Cutting a C₂₂H₁₆ hydrocarbon with four hexagons into fragments: lower bounds in the Hubbard model

The molecule is C₂₂H₁₆, with the SMILES C=CC=Cc1ccc2c3ccccc3c3ccccc3c2c1. Its 22 carbons, numbered in that order, have one π orbital each, and the 25 bonds are 1–2–…–22, 5–22, 8–21, 9–14 and 15–20. The Hamiltonian is H = −t Σ hᵢⱼ + U Σ nᵢ↑nᵢ↓, where hᵢⱼ = Σσ (c†ᵢσ cⱼσ + h.c.) hops along a bond. Here t = 1 and U = 2, so energies are in units of t.

We bound E₀, the lowest energy of this finite lattice model with 22 π electrons, using interacting pieces of at most six atoms.

Bounds are rounded outwards (lower ones down, upper ones up), unless marked “about”. Gaps and percentages come from the printed numbers.

From above, the best determinant found, which breaks spin symmetry with |n↑ − n↓| up to 0.45, gives −19.228 and a matrix-product state of bond dimension 300 gives E₀ ≤ −20.690, with a hopping energy of −28.7. For a lower bound, put xᵢ = nᵢ − 1 and qᵢ = xᵢ²/2. Since Σxᵢ = 0, the on-site terms equal 2Σqᵢ. If H is cut into pieces, E₀ is at least the sum of their lowest eigenvalues, each taken over all electron numbers N and spins S (Anderson's bound).

Start with the bonds. Each term is shared equally among those of the 25 pieces that contain it. Like pieces share a row.

piece | how many | N, S | energy ≥
−h₁₂ + 2q₁ + q₂ | 1 | 2, 0 | −1.3861
−h₂₃ + q₂ + q₃ | 9 | 2, 0 | −1.5616
−h₄₅ + q₄ + (2/3)q₅ | 9 | 2, 0 | −1.6263
−h₈₉ + (2/3)(q₈ + q₉) | 6 | 2, 0 | −1.6943

So E₀ ≥ −1.3861 − 9×1.5616 − 9×1.6263 − 6×1.6943 = −40.2430. The pieces' ground states disagree: ⟨q₂⟩ is 0.162 in {1, 2} but 0.189 in {2, 3} (the trial state has 0.167). Moving a little of a term to the piece where it contributes the higher energy raises the sum.

The next table tunes the shares, then adds a free-electron piece that spans the whole graph (its minimum is −Σ|one-electron levels|), and then lets overlapping pieces trade terms Sᵢ·Sⱼ, xᵢxⱼ and longer hops that cancel in the sum. A piece that lies inside a larger one is dropped. A linking piece is a bond that those rings miss, with its neighbours if that makes at most six.

pieces | how many | atoms in each | equal | tuned | free piece | trades | gap/hopping energy | seconds
bonds | 25 | 2 | −40.25 | −40.20 | −27.41 | −27.41 | 23% | 4.8
stars (an atom and its neighbours) | 21 | 3–4 | −25.22 | −23.35 | −23.23 | −23.20 | 8.7% | 7.8
connected triples | 35 | 3 | −27.59 | −26.13 | −24.10 | −24.02 | 12% | 14
hexagons with linking pieces | 7 | 4–6 | −25.25 | −24.46 | −22.88 | −22.61 | 6.7% | 15
connected sets of four | 58 | 4 | −27.97 | −23.13 | −22.99 | −22.17 | 5.2% | 100
bonds with all their neighbours | 24 | 4–6 | −25.40 | −22.97 | −22.83 | −21.59 | 3.1% | 97

For the bonds with all their neighbours, the three steps remove 52%, 3% and 26% of the equal shares' gap. The connected sets of four end above the hexagons with linking pieces, although the latter have up to six atoms. Without the free piece, the tuned bonds do worse than simply dropping U, which gives about −30.21.

Here is a whole certificate on the hexagons with linking pieces, with the shares from the column “free piece” rounded. A piece's slack is its mean in the trial state less its bound.

piece | copies | N, S | energy ≥ | slack
−h₁₂ − 0.8h₂₃ − 0.2h₃₄ + 2q₁ + 1.9q₂ + 1.5q₃ − 0.4q₄ | 1 | 3, 1/2 or 5, 1/2 | −1.889 | 0.068
−0.1(h₂₃ + h₃₄) + 0.1q₂ + 0.3(q₃ + q₄) | 1 | 3, 1/2 | −0.169 | 0.049
−0.5h₃₄ − 0.8h₄₅ − 0.4(h₅₆ + h₅,₂₂) + 0.2q₃ + 2.1q₄ + 2q₅ + 0.1q₆ + 0.5q₂₂ | 1 | 5, 1/2 | −1.681 | 0.244
−0.4(h₅₆ + h₂₁,₂₂) − 0.3(h₅,₂₂ + h₈,₂₁) − 0.8h₆₇ − 0.6h₇₈ + 1.9q₆ + 2q₇ + 1.7(q₈ + q₂₁) + 1.5q₂₂ | 1 | 6, 0 | −2.084 | 0.383
−0.1(h₈₉ + h₈,₂₁ + h₉,₁₄ + h₁₄,₁₅ + h₁₅,₂₀ + h₂₀,₂₁) + 0.3(q₈ + q₂₀ + q₂₁) + 0.6(q₉ + q₁₄) + 0.5q₁₅ | 1 | 6, 0 | −0.355 | 0.291
−0.5(h₉,₁₀ + h₁₃,₁₄) − 0.2h₉,₁₄ − 0.9(h₁₀,₁₁ + h₁₂,₁₃) − h₁₁,₁₂ + 1.4(q₉ + q₁₄) + 2(q₁₀ + q₁₁ + q₁₂ + q₁₃) | 1 | 6, 0 | −3.186 | 0.254
−0.5(h₁₅,₁₆ + h₁₉,₂₀) − 0.2h₁₅,₂₀ − 0.9(h₁₆,₁₇ + h₁₈,₁₉) − h₁₇,₁₈ + 1.5q₁₅ + 2(q₁₆ + q₁₇ + q₁₈ + q₁₉) + 1.7q₂₀ | 1 | 6, 0 | −3.144 | 0.290
−0.1(h₂₃ + h₁₀,₁₁ + h₁₂,₁₃ + h₁₆,₁₇ + h₁₈,₁₉) − 0.2(h₃₄ + h₄₅ + h₅₆ + h₆₇) − 0.3h₅,₂₂ − 0.4h₇₈ − 0.9(h₈₉ + h₁₄,₁₅ + h₂₀,₂₁) − 0.6(h₈,₂₁ + h₂₁,₂₂) − 0.5(h₉,₁₀ + h₁₃,₁₄ + h₁₅,₁₆ + h₁₉,₂₀) − 0.7(h₉,₁₄ + h₁₅,₂₀) | 1 | free | −10.466 | 0.705

So E₀ ≥ −1.889 − 0.169 − 1.681 − 2.084 − 0.355 − 3.186 − 3.144 − 10.466 = −22.974. The slacks add up to 2.284, which is this certificate's gap, and 31% of that lies in the free piece. The best entry in the table of all the cuts gives −21.59 ≤ E₀ ≤ −20.690.